The transverse-field Ising model on an elongated square pyramid, at Γ = 0.5

With Pauli matrices on 9 sites, H = C − Γ Σ Xᵢ and C = Σ J ZᵢZⱼ over 16 bonds:
J = 1 on 1–2, 1–4, 1–5, 1–9, 2–3, 2–6, 2–9, 3–4, 3–7, 3–9, 4–8, 4–9, 5–6, 5–8, 6–7, 7–8
Bound the lowest energy E₀.

Bounds are rounded outwards (lower ones down, upper ones up), and the values g(b) are rounded down before they are summed. Errors come from the printed bounds.

C is least, −12, in 4 configurations, such as {2,4,5,7} down, which frustrates 1–9, 3–9. So −12 − 9×0.5 = −16.5 ≤ E₀ ≤ −12. Give each site half of its bonds' energy, of size at most ½Σ|J|. Xᵢ anticommutes with that, so E₀ ≥ −4×√(0.5² + 1.5²) − 5×√(0.5² + 2²) ≥ −16.633. That ignores frustration. Sharing out only 0.3C, and bounding the rest by C's minimum, E₀ ≥ −0.7×12 − 4×√(0.5² + 0.45²) − 5×√(0.5² + 0.6²) ≥ −14.996.

No off-diagonal element is positive, so E₀ ≥ min Hψ/ψ over configurations, for any ψ > 0 (Barta). Take ψ = r^(C/2) with r = 0.6. If flipping site i raises C by 2bᵢ, then Hψ/ψ = Σ g(bᵢ) with g(b) = −b/2 − 0.5×0.6ᵇ, which is at least −2.065 at b = 4, −1.608 at 3, −1.18 at 2, −0.8 at 1, −0.5 at 0, −0.334 at −1, −0.389 at −2, −0.815 at −3, −1.859 at −4. The worst configuration at each value of C:
C | configurations | down spins of the worst | Hψ/ψ
−12 | 4 | {2,4,5,7} | 2g(4) + 4g(3) + 2g(2) + g(0) ≥ −13.422
−8 | 8 | {1,2,4,5,7} | 3g(3) + 4g(2) + g(1) + g(−2) ≥ −10.733
−6 | 24 | {2,4,5} | 2g(4) + g(3) + g(2) + 2g(1) + 2g(0) + g(−3) ≥ −10.333
−4 | 80 | {2,5,7} | g(4) + 3g(3) + g(1) + 2g(0) + g(−2) + g(−4) ≥ −10.937
−2 | 112 | {1,2,4,5,6,7} | g(3) + 3g(2) + g(1) + g(0) + g(−1) + g(−2) + g(−3) ≥ −7.986
0 | 82 | {1,3} | 2g(4) + 3g(0) + 2g(−1) + 2g(−3) ≥ −7.928
2 | 96 | {2,5} | g(4) + g(3) + g(1) + g(0) + g(−1) + 2g(−2) + g(−3) + g(−4) ≥ −8.759
4 | 60 | {5,7} | 2g(3) + 2g(1) + 2g(−2) + 3g(−4) ≥ −11.171
6 | 16 | {5,6,7} | 3g(1) + g(−1) + 3g(−2) + 2g(−4) ≥ −7.619
8 | 20 | {5,6} | 2g(1) + 2g(−1) + 2g(−2) + 3g(−4) ≥ −8.623
10 | 8 | {5} | g(3) + 2g(−1) + g(−2) + g(−3) + 4g(−4) ≥ −10.916
16 | 2 | {} | 4g(−3) + 5g(−4) ≥ −12.555
So Barta's bound is E₀ ≥ −13.422.

The eigenvector certifies −12.85201 ≤ E₀ ≤ −12.85200. It has mean X ≈ 0.27, and weight ≈ 0.94 on the 4 minima of C. Optimized Barta and Rayleigh bounds, with sizes counted after symmetry, and errors from that upper end relative to the 0.852 that it gains below −12:
  log ψ ∝ C (1 parameter): −13.402 (65%) and −12.743 (13%)
  a weight per bond (4 parameters): −13.182 (39%) and −12.779 (8.6%)
  + ZᵢZⱼ at distance 2 (8 parameters): −12.882 (3.5%) and −12.832 (2.3%)
  + all ZᵢZⱼ (9 parameters): −12.869 (2.0%) and −12.837 (1.8%)
  + any function of each bᵢ (14 parameters): −12.8556 (0.42%) and −12.8492 (0.33%)
Minimizing ⟨H⟩ subject only to ⟨O†O⟩ ≥ 0 needs no enumeration. It gives −13.070 (26%; 30 moments) with O spanned by 1 and single Paulis, −12.969 (14%; 61 moments) with bond ZZ too and −12.8539 (0.22%; 343 moments, 0.4 s) with all bond strings.

The two simple lower bounds at other fields, each retuned, with wC shared out among the sites and the rest bounded by C's minimum:
Γ | w | anticommutation ≥ | r | Barta ≥ | E₀ ≤
0.25 | 0.15 | −13.50 | 0.5 | −12.54 | −12.33
1 | 0.65 | −17.99 | 0.704 | −15.88 | −14.41
3 | 1 | −31.45 | 0.8598 | −30.35 | −28.31
10 | 1 | −91.44 | 0.9523 | −91.14 | −90.38